Five protons and five neutrons in the 0f7/2 shell with a schematic force: bounds on the lowest I = 1, T = 0 level

Five protons and five neutrons occupy one j = 7/2 orbit, a finite basis of 16 states. In MeV,
H = 2 n₀ − 2 n₂ + n₃ + n₄ − 3 n₅ + n₆ − 3 n₇,
where n_J counts the pairs of angular momentum J = 0, …, 7 (isospin 1 for even J, 0 for odd). Bound E, the lowest of the seven levels with total spin I = 1 and isospin T = 0.

Bounds are rounded outwards (lower ones down, upper ones up). Gaps and percentages come from the printed numbers.

⟨H⟩ depends only on the mean n_J ≥ 0, so minimizing it under any conditions that every state obeys bounds E from below. There are 10·9/2 = 45 pairs, so E ≥ 45·(−3) = −135. Written as a sum over pairs, T² fixes Y = n₀ + n₂ + n₄ + n₆ at T(T + 1)/2 + 3·10·8/8 = 30. Likewise I² fixes X = 2 n₁ + 6 n₂ + 12 n₃ + 20 n₄ + 30 n₅ + 42 n₆ + 56 n₇ at I(I + 1) + 10·8·j(j + 1) = 2 + 1260 = 1262. These sum rules give −84.84, at n₂ = 419/18, n₆ = 121/18 and n₇ = 15.

The square of the rank-k multipole operator (k = 2, …, 7) can't be negative. Recoupled into pairs, it is G_k = 10 + 2 Σ R_k(J) n_J ≥ 0, with R_k(J) = −8(−1)^J{7/2 7/2 J; 7/2 7/2 k} (a 6j symbol). The isovector one (k ≥ 1) is G′_k = 30 + 2 (Σ_(J even) − 3 Σ_(J odd)) R_k(J) n_J ≥ 0. The six holes form pairs too. In a channel of w = 2J + 1 (singlet) or 3(2J + 1) (triplet) states, reordering the operators counts h_J = n_J + w(1 − 2·10/16) ≥ 0 of them, so n₀ ≥ 3/4, n₁ ≥ 3/4, n₂ ≥ 15/4, n₃ ≥ 7/4, n₄ ≥ 27/4, n₅ ≥ 11/4, n₆ ≥ 39/4 and n₇ ≥ 15/4. The SO(5) quasi-spin Casimir gives n₀ = [(10 − v)(12 − v)/4 + t(t + 1)]/8 at seniority v and reduced isospin t. State counting allows (v, t) = (2, 0), (4, 1) and (6, 0), with n₀ = 5/2, 7/4 and 3/4, so n₀ ≤ 5/2.

Of these 22 inequalities the minimum violates ten. Each step imposes the violated one that raises the bound most. Only the closest runners-up are named, and bounds come from the unrounded minima.
1. G₇ = 10 − (12870 n₀ − 10010 n₁ + 6006 n₂ − 2730 n₃ + 910 n₄ − 210 n₅ + 30 n₆ − 2 n₇)/6435 is −11.8 there. Imposing G₇ ≥ 0 gives E ≥ −54.94, at n₁ ≈ 3.99, n₂ ≈ 17.30, n₆ ≈ 12.70 and n₇ ≈ 11.01. In its place, G′₁ (which was −73) would give −60.82, n₃ ≥ 7/4 would give −71.42 and G₄ (which was −7.9) would give −71.54.
2. Imposing n₃ ≥ 7/4 gives E ≥ −48.46, at n₁ ≈ 3.06, n₂ ≈ 16.55, n₃ = 7/4, n₆ ≈ 13.45 and n₇ ≈ 10.19. In its place, n₀ ≥ 3/4 would give −49.83, n₄ ≥ 27/4 would give −49.96 and G₄ (which was −5.5) would give −51.51.
3. Imposing n₀ ≥ 3/4 gives E ≥ −43.35, at n₀ = 3/4, n₁ ≈ 3.29, n₂ ≈ 15.32, n₃ = 7/4, n₆ ≈ 13.93 and n₇ ≈ 9.96. In its place, n₄ ≥ 27/4 would give −43.49.
4. Imposing n₄ ≥ 27/4 gives E ≥ −38.37, at n₀ = 3/4, n₁ ≈ 2.31, n₂ ≈ 12.68, n₃ = 7/4, n₄ = 27/4, n₆ ≈ 9.82 and n₇ ≈ 10.94. In its place, G₄ (which was −5.7) would give −39.80.
5. G′₁ = 30 − (126 n₀ − 354 n₁ + 102 n₂ − 234 n₃ + 46 n₄ − 18 n₅ − 42 n₆ + 294 n₇)/63 is −22.0 there. Imposing G′₁ ≥ 0 gives E ≥ −35.87, at n₀ = 3/4, n₁ ≈ 0.731, n₂ = 493/48, n₃ = 7/4, n₄ = 27/4, n₅ ≈ 6.61, n₆ = 587/48 and n₇ ≈ 5.91. In its place, n₅ ≥ 11/4 would give −37.33.
6. Imposing n₁ ≥ 3/4 gives E ≥ −35.82, at n₀ = 3/4, n₁ = 3/4, n₂ = 493/48, n₃ = 7/4, n₄ = 27/4, n₅ ≈ 6.57, n₆ = 587/48 and n₇ ≈ 5.93.
Now all 22 hold, and G₇ is no longer tight. The linear program's multipliers give a certificate, in which no term after the first is negative in this sector. Using Σ n_J = 45,
H = −573/16 + 4 h₃ + (9/2) h₀ + (11/6) h₄ + (21/64) G′₁ + 3 h₁ + (25/8) (Y − 30) + (1/16) (X − 1262) ≥ −573/16.
Leaving out one group at a time, the linear program falls to −40.34 without the hole pairs and to −37.33 without the G′_k, and can spare seniority, the even-rank G_k or the odd-rank G_k.

Trial states in this sector bound E from above. One of greatest G₂, with n_J ≈ 1.45, 1.96, 7.71, 2.94, 8.04, 3.36, 12.80, 6.73, gives E ≤ −19.03. The best I = 1, T = 0 vector in 250 determinants (60 ms), with n_J ≈ 0.75, 1.29, 8.92, 2.83, 7.50, 4.85, 12.83, 6.03, gives E ≤ −25.79. The best vector's excess of 10.03 MeV over −35.82 comes from the certificate's terms (multiplier times value in the unrounded state), led by 4·1.08 for h₃ (43%), (21/64)·8.17 for G′₁ (27%), 3·0.540 for h₁ (16%) and (11/6)·0.748 for h₄ (14%).

For O of the form a†a†a† (T1) or a†a†a (T2), the three-body terms of O†O + OO† ≥ 0 cancel, which leaves 37 matrix conditions on the n_J, of size ≤ 8. Step 6 violates 15, above all T2 at rank 7/2 and isospin 1/2. That one implies −65 n₀ + 204 n₁ − 51 n₂ + 126 n₃ − 6 n₄ + 4 n₅ + 33 n₆ − 64 n₇ ≥ 0, where step 6 has −189, and this cut alone gives −32.21. With all 37, a minimum (uncertified) has n_J ≈ 0.75, 1.31, 9.34, 2.46, 7.23, 5.09, 12.68, 6.14.
conditions | E ≥ | gap | time
sum rules | −84.84 | 527% | <1 ms
linear program | −35.82 | 89% | 2 ms
+ T1 | −33.48 | 69% | 30 ms
+ T2 | −28.52 | 24% | 70 ms
Gaps to the upper bound are shares of the 11.21 MeV of binding below −14.58, the mean energy of all T = 0 states. So −28.52 ≤ E ≤ −25.79 MeV, with the lower bound from the T2 row, whose own certificate isn't printed.

Nearby spins have these numbers of levels, two lower bounds and upper bound.
I | levels | linear program | + T1, T2 | E ≤
1 | 7 | −35.82 | −28.52 | −25.79
2 | 4 | −35.57 | −28.43 | −20.79
3 | 12 | −35.19 | −28.23 | −25.89
4 | 8 | −34.69 | −27.95 | −21.18
5 | 12 | −34.07 | −27.59 | −25.22
6 | 9 | −33.32 | −27.08 | −20.03
7 | 11 | −32.44 | −26.37 | −22.93
8 | 6 | −31.44 | −25.55 | −22.38
The lowest T = 0 level lies at or below −25.89. Run on all 14 possible spins, listed or not, the linear program leaves I ≤ 12 for it, the least bound among the rest being −24.57 at I = 13. Adding T1 and T2 leaves I ≤ 7, the least bound among the rest being −25.55 at I = 8.